A spin-1 Coulomb problem with Rashba coupling, in a Zeeman field

In effective atomic units, H = ½p² + 2(S_xp_y − S_yp_x) − S_z − 1/r, with spin-1 matrices S. Enclose E, the lowest level with J_z = L_z + S_z = −1, in the 2D continuum.

Bounds, including intermediate ones, are rounded outwards (lower ones down, upper ones up), and each ε up to which W ≥ 0 is proved is rounded down. Gaps and percentages come from the printed numbers.

Without the attraction, H₀ has the lowest band ½p² − √((2p_y)² + (2p_x)² + 1²). At its minimum the spin makes an angle with the field whose cosine is 0.25, and the energy is E₀ = −2²/2 − 1²/8 = −2.125.

Absorbing the coupling into a matrix gauge field costs at most (4 + 4)/2, so the diamagnetic inequality gives E ≥ −2 − 4 − 1 = −7. Giving 0.25p² to the attraction puts its lowest level in this sector, n = 1/2, at −2/0.5. Then the band of H₀ − 0.25p² starts at −2²/1 − 0.5·1²/8 = −4.0625. Together, E ≥ −8.063. From above, the trial function e^(−λr) with n, m, spin = 1/2, 0, −1 has ⟨H⟩ = 0.5λ² − 2λ + 1, and λ = 2 gives E ≤ −1.

To prove E ≥ ε, show that H − ε has no negative eigenvalue. For a share t of the kinetic energy, write H − ε = [t(p² + λ²)/2 − 1/r] + W. The bracket is diagonal in the Sturmians, which are Coulomb functions with the common exponent λ and ⟨1/r⟩ = 1. Its entries are tλn − 1, with n = radial nodes + |m| + ½, so only the first few are negative. If W ≥ 0, then W ≥ WP(PWP)⁻¹PW for any projector P (Aronszajn), and with P on a few Sturmians that leaves a finite matrix. For one function φ, with w = ⟨s, Wφ⟩ on each Sturmian s, the determinant changes sign, so that one negative eigenvalue is lifted, if ⟨φ, Wφ⟩ + Σw²/(tλn − 1) < 0. Sturmians left out of a table have w = 0.

Take t = 0.35, λ = 3 and ε = −4.86. Then the band of H₀ − 0.175p² starts at −2²/1.3 − 0.65·1²/8 ≥ −3.15818. That is at least ε + tλ²/2 = −3.285, so W ≥ 0. For the single Sturmian φ with n, m, spin = 1/2, 0, −1,
  Wφ = [0.975/r + 0.36 + 2(S_xp_y − S_yp_x) − S_z]φ.
The table has each operator's element between s and φ at λ = 1. By scaling, w is their sum with the weights 0.36/3 = 0.12, 2 and −1/3 ≈ −0.33333, plus 0.975 for s = φ.
s (n, m, spin) | overlap | S_xp_y − S_yp_x | S_z | w | tλn − 1 | w²/(tλn − 1)
1/2, 0, −1 | 1/2 | 0 | −1/2 | 1.2017 | −0.475 | −3.0402
3/2, 0, −1 | −1/2 | 0 | 1/2 | −0.22667 | 0.575 | 0.089355
3/2, −1, 0 | 0 | −1/2 | 0 | −1.0000 | 0.575 | 1.7391
The last column and ⟨φ, Wφ⟩ = 1.2017 add up to −0.010 < 0. That lifts the bracket's only negative entry, so E ≥ −4.86.

A mixture φ = Σ c·s does better, at t = 0.39, λ = 1.8 and ε = −4.12. Then the band of H₀ − 0.195p² starts at −2²/1.22 − 0.61·1²/8 ≥ −3.35494. That covers ε + tλ²/2 = −3.4882. With ⟨X⟩ for ⟨s, Xφ⟩ at λ = 1.8,
  w = ⟨s, Wφ⟩ = 1.098·n·c + 2.5⟨1⟩ + 2⟨S_xp_y − S_yp_x⟩ − ⟨S_z⟩.
s (n, m, spin) | c | ⟨1⟩ | ⟨S_xp_y − S_yp_x⟩ | ⟨S_z⟩ | w | tλn − 1 | w²/(tλn − 1)
1/2, 0, −1 | 20 | 4.1667 | −4.0000 | −4.1667 | 17.563 | −0.649 | −475.28
3/2, 0, −1 | 5 | −1.3888889 | −1.7320508 | 1.3888889 | −0.090213 | 0.053 | 0.154
3/2, −1, 0 | 8 | 5.7044162 | −13.674235 | 0 | 0.088571 | 0.053 | 0.148
5/2, 0, −1 | 0 | −2.7778 | 4.0000 | 2.7778 | −1.7223 | 0.755 | 3.9289
5/2, −1, 0 | 2 | −1.07122 | −4.33013 | 0 | −5.8483 | 0.755 | 45.301
5/2, −2, +1 | 3 | 4.1667 | −9.7980 | 4.1667 | −5.1110 | 0.755 | 34.599
7/2, 0, −1 | 0 | 0 | 1.7321 | 0 | 3.4642 | 1.457 | 8.2366
7/2, −1, 0 | 0 | −1.57135 | 1.50000 | 0 | −0.92838 | 1.457 | 0.592
7/2, −2, +1 | 0 | −1.8634 | −3.1623 | −1.8634 | −9.1197 | 1.457 | 57.082
Here Σ cw = 324.5 and the last column sums to −325.2. Their total is negative, so E ≥ −4.12.

Now P takes all Sturmians with n ≤ N. The upper bound is Rayleigh–Ritz's in the same shells, with its own λ, and both are checked in interval arithmetic.
N | functions | λ | t | lower | upper | gap/binding | seconds, given λ
1/2 | 1 | 3 | 0.35 | −4.85 | −1.0 | 2.1 | 0.009
3/2 | 3 | 2.8 | 0.3 | −4.13 | −2.8 | 0.74 | 0.009
5/2 | 6 | 2.7 | 0.29 | −3.970 | −3.821 | 0.083 | 0.009
9/2 | 12 | 2.7 | 0.284 | −3.9196 | −3.9126 | 0.0039 | 0.01
13/2 | 18 | 2.7 | 0.283 | −3.91720 | −3.91689 | 1.7e-4 | 0.01
19/2 | 27 | 2.7 | 0.283 | −3.91708735 | −3.9170849 | 1.4e-6 | 0.01
27/2 | 39 | 2.7 | 0.28 | −3.9170866052 | −3.9170866016 | 2.0e-9 | 0.01
The binding energy obeys 1.7920866016 ≤ E₀ − E ≤ 1.7920866052, and relative gaps use its lower end. The earlier lower bounds fall short of the best upper one by 172% (diamagnetic inequality), 231% (shared kinetic energy), 53% (one-function projection) and 11% (mixture).

Perturbation theory from −2 adds 1 at first order, and −2 (|m| = 1) at second order. Its total, −3.000, is above the best upper bound by 51% of the binding energy.

At N = 13/2 and λ = 2.7, a small t leaves more Sturmians with tλn < 1, and a large t makes W ≥ 0 fail sooner:
t | 1/(tλ) | W ≥ 0 is proved up to ε = | lower
0.03 | 12.3 | −2.293 | none found
0.07 | 5.29 | −2.522 | −3.9223
0.2 | 1.85 | −3.329 | −3.91751
0.283 | 1.31 | −3.911 | −3.91720
0.56 | 0.661 | −6.642 | −6.65

The best Ritz function's moments (uncertified), with the first trial's in brackets, are ⟨1/r⟩ ≈ 3.25 (4.00), ⟨r⟩ ≈ 0.603 (0.500), ⟨S_xp_y − S_yp_x⟩ ≈ −2.52 (0) and ⟨S_z⟩ ≈ −0.225 (−1.00). The weights of abs(m) = 0, 1 and 2 are 0.4066, 0.4123 and 0.1811.

Other levels, bounded the same way:
sector | level | lower | upper | level − E ≥ | ≤
J_z = 1 | 1 | −4.8111 | −4.8110 | −0.8941 | −0.8939
J_z = 0 | 1 | −5.0866 | −5.0865 | −1.1696 | −1.1694
J_z = 2 | 1 | −2.9651 | −2.9650 | 0.9519 | 0.9521

Varying the Zeeman field:
Zeeman field | E₀ | binding at least | at most
0 | −2 | 2.2654 | 2.2655
0.5 | −65/32 | 2.0307 | 2.0308
1 | −2.125 | 1.7920 | 1.7921
2 | −2.5 | 1.3361 | 1.3362
4 | −4 | 0.5933 | 0.5934